Proving Temple's hypothesis for ¹Σg⁺, ³Σu⁺ and ¹Σu⁺ in two electrons on charges 3/2, 1 and 3/2 (line, R = 2.5 bohr)

Two electrons move in the continuum around fixed point charges: X(1), X(2) and X(3) lie on a line in that order, with spacing R, where R = 2.5. In atomic units Ĥ = h₁ + h₂ + 1/r₁₂, with h = −∇²/2 − (3/2)/r_X(1) − 1/r_X(2) − (3/2)/r_X(3). Energies omit the Coulomb energy among the centres, 2·(3/2)/2.5 + (9/4)/5 = 1.65. The point group is D∞h, of whose rotations about the z axis only multiples of 45° are used to sort the states. In each of the sectors ¹Σg⁺ (totally symmetric), ³Σu⁺ (transforming like z) and ¹Σu⁺, the levels are E₀ ≤ E₁ ≤ …, with each multiplet counted once. How much repulsion must a bound on E₁ keep for Temple's inequality to bound E₀?

Bounds are rounded outwards (lower ones and ρ down, upper ones up). Gaps and widths come from the printed numbers, and the gaps are rounded up.

For a normalized ψ of K symmetrized correlated Gaussians, λ = ⟨Ĥ⟩ is an upper bound and r = (Ĥ − λ)ψ is the residual. If λ < ρ ≤ E₁, then (Ĥ − E₀)(Ĥ − ρ) ≥ 0, which gives Temple's E₀ ≥ λ − ‖r‖²/(ρ − λ). Even with half its kinetic energy, h is certified to stay above −3.6. So with T the electrons' kinetic energy and any s > 0, Ĥ + c ≥ (T + s)/2 for c = 7.2 + s/2. Dividing the product by Ĥ + c discounts the residual's short wavelengths, and gives the weighted bound E₀ ≥ λ − μ(ρ + c)/(ρ − λ) for a certified μ ≥ 2⟨r|(T + s)⁻¹|r⟩. Both norms are rounded up far enough to cover the rounding of λ.

The states of h below −0.51 are counted by the eigenvalues above 1 of its Birman–Schwinger kernel. Expanding that in 1155 Sturmians, with a bound on the rest, shows that eigenvalue number 18 is at most 0.96, so there are only 17: 4×σg + 3×σu + 3×πu + πg + δg. Gaussian orbitals |i⟩ approximate those, and 3×σg + πg + 2×σu + δg + 2×πu more, marked °, allow for correlation. Bounds on their residuals prove h ≥ Σ eᵢ|i⟩⟨i| − 0.51(1 − P), where P projects on all 30. These are the main ones used below, with their radius about the centre of charge, their mean inverse distance from each kind of centre (which shows where they sit) and their e:

orbital | √⟨r²⟩ | ⟨1/r_X(1)⟩ | ⟨1/r_X(2)⟩ | e
1σg | 2.31 | 0.73 | 0.61 | −1.9057
1σu | 2.62 | 0.86 | 0.42 | −1.8306
2σg | 2.02 | 0.57 | 0.97 | −1.4732
3σg | 3.8 | 0.30 | 0.37 | −0.8138
2σu | 3.6 | 0.40 | 0.43 | −0.7675
3σu | 4.2 | 0.36 | 0.29 | −0.7001
4σg | 4.9 | 0.29 | 0.33 | −0.6383
4σu° | 3.9 | 0.40 | 0.45 | −0.3805
5σu° | 4.0 | 0.76 | 0.32 | −0.2741

Without repulsion a configuration has its bare energy, the sum of its e. A state with an electron outside P is only known to lie above −1.9057 − 0.51 = −2.4157, a ceiling on every bound from these orbitals. Bazley's projection restores part of the repulsion: by Cauchy–Schwarz, 1/r₁₂ is at least the operator that is (Q r₁₂ Q)⁻¹ on a set Q of configurations and 0 elsewhere, so that replacement lowers every level. A bound is set either by an eigenvalue of the matrix inside Q or by something left outside. Q starts from the lowest two configurations. Each later step adds the lowest one outside if that holds the bound down, and otherwise the one that gains most at that step. The first few give a certificate: with their bare energies D on a diagonal and a rounded matrix M ≥ Q r₁₂ Q, completing squares in D + M⁻¹ − x leaves as many negative ones as there are eigenvalues below x. That is done with the exact M⁻¹ and shown rounded, without terms under 0.0005, and rounding M and x can leave it a little below the table's row for the same configurations. The conclusions use each table's last row, and not these short certificates. Each table also shows how far below λ the two bounds on E₀ fall with that ρ, rounded up.

¹Σg⁺ has 7·8/2 (σg⊗σg) + 5·6/2 (σu⊗σu) + 5·6/2 (πu⊗πu) + 2·3/2 (πg⊗πg) + 2·3/2 (δg⊗δg) = 64 configurations. With K = 256 (30 s), λ = −3.50501977, ‖r‖² = 0.0207, s = 2, c = 8.2 and μ = 3.53×10⁻⁷.

added to Q | its bare energy | ρ set by | ρ | ρ − λ | Temple gap | weighted gap
nothing |  | (1σu)² | −3.662 | −0.15698023 | no bound | no bound
(1σg)² | −1.9057 − 1.9057 = −3.8114 | Q's matrix | −3.464 | 0.04101977 | 0.505 | 0.00004076
(1σu)² | −1.8306 − 1.8306 = −3.6612 | 1σg 2σg | −3.379 | 0.12601977 | 0.165 | 0.00001351
1σg 2σg | −1.9057 − 1.4732 = −3.3789 | Q's matrix | −3.160 | 0.34501977 | 0.0600 | 0.00000516
(2σg)² | −1.4732 − 1.4732 = −2.9464 | Q's matrix | −3.149 | 0.35601977 | 0.0582 | 0.00000501
1σu 2σu | −1.8306 − 0.7675 = −2.5981 | Q's matrix | −3.145 | 0.36001977 | 0.0575 | 0.00000496
1σg 3σg | −1.9057 − 0.8138 = −2.7195 | Q's matrix | −3.141 | 0.36401977 | 0.0569 | 0.00000491
all 64 |  | Q's matrix | −3.115 | 0.39001977 | 0.0531 | 0.00000461

In this order it takes one configuration to lift ρ above λ. For the first three, with x = −3.164:

rows of M | rows of M⁻¹, to four decimals | diagonal of D + M⁻¹ − x
2.89  −1.36  0.44 | 0.4333  0.1877  0.0069 | −0.2141
−1.36  3.18  −1.11 | 0.1877  0.4519  0.1637 | −0.0453
0.44  −1.11  2.56 | 0.0069  0.1637  0.4604 | 0.2455

The quadratic form is about 0.245(v₃ + 0.028v₁ + 0.667v₂)² − 0.214(v₁ − 0.855v₂)² + 0.0021v₂². Outside Q nothing is below (2σg)² at −2.9464, so E₁ ≥ −3.164, against the table's −3.160.

³Σu⁺ has 7·5 (σg⊗σu) + 5·2 (πu⊗πg) = 45 configurations. With K = 256 (30 s), λ = −3.49814876, ‖r‖² = 0.0205, s = 2, c = 8.2 and μ = 2.16×10⁻⁷.

added to Q | its bare energy | ρ set by | ρ | ρ − λ | Temple gap | weighted gap
nothing |  | 1σu 2σg | −3.304 | 0.19414876 | 0.106 | 0.00000545
1σg 1σu | −1.9057 − 1.8306 = −3.7363 | 1σu 2σg | −3.304 | 0.19414876 | 0.106 | 0.00000545
1σu 2σg | −1.8306 − 1.4732 = −3.3038 | Q's matrix | −2.984 | 0.51414876 | 0.0399 | 0.00000220
2σg 2σu | −1.4732 − 0.7675 = −2.2407 | Q's matrix | −2.972 | 0.52614876 | 0.0390 | 0.00000215
2σg 4σu° | −1.4732 − 0.3805 = −1.8537 | Q's matrix | −2.968 | 0.53014876 | 0.0387 | 0.00000214
1σg 2σu | −1.9057 − 0.7675 = −2.6732 | Q's matrix | −2.966 | 0.53214876 | 0.0386 | 0.00000213
1σg 3σu | −1.9057 − 0.7001 = −2.6058 | Q's matrix | −2.965 | 0.53314876 | 0.0385 | 0.00000213
all 45 |  | Q's matrix | −2.958 | 0.54014876 | 0.0380 | 0.00000210

Dropping the repulsion already gives ρ > λ. For the first three, with x = −2.974:

rows of M | rows of M⁻¹, to four decimals | diagonal of D + M⁻¹ − x
4.41  −0.99  −0.04 | 0.2434  0.0735  0.0165 | −0.5189
−0.99  3.45  −0.76 | 0.0735  0.3248  0.0629 | −0.0050
−0.04  −0.76  3.97 | 0.0165  0.0629  0.2641 | 0.9974

The quadratic form is about 0.997(v₃ + 0.017v₁ + 0.063v₂)² − 0.519(v₁ − 0.140v₂)² + 0.0011v₂². Outside Q nothing is below 1σg 2σu at −2.6732, so E₁ ≥ −2.974, against the table's −2.972.

¹Σu⁺ has 7·5 (σg⊗σu) + 5·2 (πu⊗πg) = 45 configurations. With K = 256 (29 s), λ = −3.1174999, ‖r‖² = 0.0192, s = 2, c = 8.2 and μ = 9.31×10⁻⁷.

added to Q | its bare energy | ρ set by | ρ | ρ − λ | Temple gap | weighted gap
nothing |  | 1σu 2σg | −3.304 | −0.1865001 | no bound | no bound
1σg 1σu | −1.9057 − 1.8306 = −3.7363 | Q's matrix | −3.146 | −0.0285001 | no bound | no bound
1σu 2σg | −1.8306 − 1.4732 = −3.3038 | Q's matrix | −2.800 | 0.3174999 | 0.0605 | 0.0000159
1σg 3σu | −1.9057 − 0.7001 = −2.6058 | Q's matrix | −2.796 | 0.3214999 | 0.0598 | 0.0000157
1σg 2σu | −1.9057 − 0.7675 = −2.6732 | Q's matrix | −2.791 | 0.3264999 | 0.0589 | 0.0000155
1σu 4σg | −1.8306 − 0.6383 = −2.4689 | Q's matrix | −2.788 | 0.3294999 | 0.0583 | 0.0000153
1σg 5σu° | −1.9057 − 0.2741 = −2.1798 | Q's matrix | −2.784 | 0.3334999 | 0.0576 | 0.0000152
all 45 |  | Q's matrix | −2.746 | 0.3714999 | 0.0517 | 0.0000137

In this order it takes two configurations to lift ρ above λ. For the first three, with x = −2.797:

rows of M | rows of M⁻¹, to four decimals | diagonal of D + M⁻¹ − x
1.692  −0.573  −0.199 | 0.6469  0.1518  0.0385 | −0.2924
−0.573  2.511  −0.270 | 0.1518  0.4365  0.0336 | −0.0703
−0.199  −0.270  4.408 | 0.0385  0.0336  0.2307 | 0.4219

The quadratic form is about 0.422(v₃ + 0.091v₁ + 0.080v₂)² − 0.296(v₁ − 0.503v₂)² + 0.0018v₂². Outside Q nothing is below 1σg 2σu at −2.6732, so E₁ ≥ −2.797, against the table's −2.796.

Below, E₀ is enclosed by λ and the smallest gap. Separate Ritz calculations bound E₁ from above. The width of E₀'s enclosure is given relative to the ionization energy (the ion's ground energy, from a separate trial function, less this level's upper bound: −1.905 + 3.505 = 1.600 for ¹Σg⁺, −1.905 + 3.498 = 1.593 for ³Σu⁺, −1.905 + 3.117 = 1.212 for ¹Σu⁺).

sector | leading configurations of E₀ → E₁ (uncertified) | E₀ | width | E₁ | E₁ − E₀
¹Σg⁺ | (1σg)² (61%) → (1σu)² (35%) | [−3.50502438, −3.50501977] | 0.00029% | [−3.115, −3.095] | [0.390, 0.411]
³Σu⁺ | 1σg 1σu (97%) → 1σu 2σg (96%) | [−3.49815086, −3.49814876] | 0.00013% | [−2.958, −2.952] | [0.540, 0.547]
¹Σu⁺ | 1σg 1σu (69%) → 1σu 2σg (61%) | [−3.1175136, −3.1174999] | 0.0011% | [−2.746, −2.697] | [0.371, 0.421]

The lowest triplet is ³Σu⁺, as the same methods give ³Σg⁺ ≥ −3.0148, ³Πu ≥ −2.6067, ³Πg ≥ −2.5533 and at least −2.4157 in every other sector.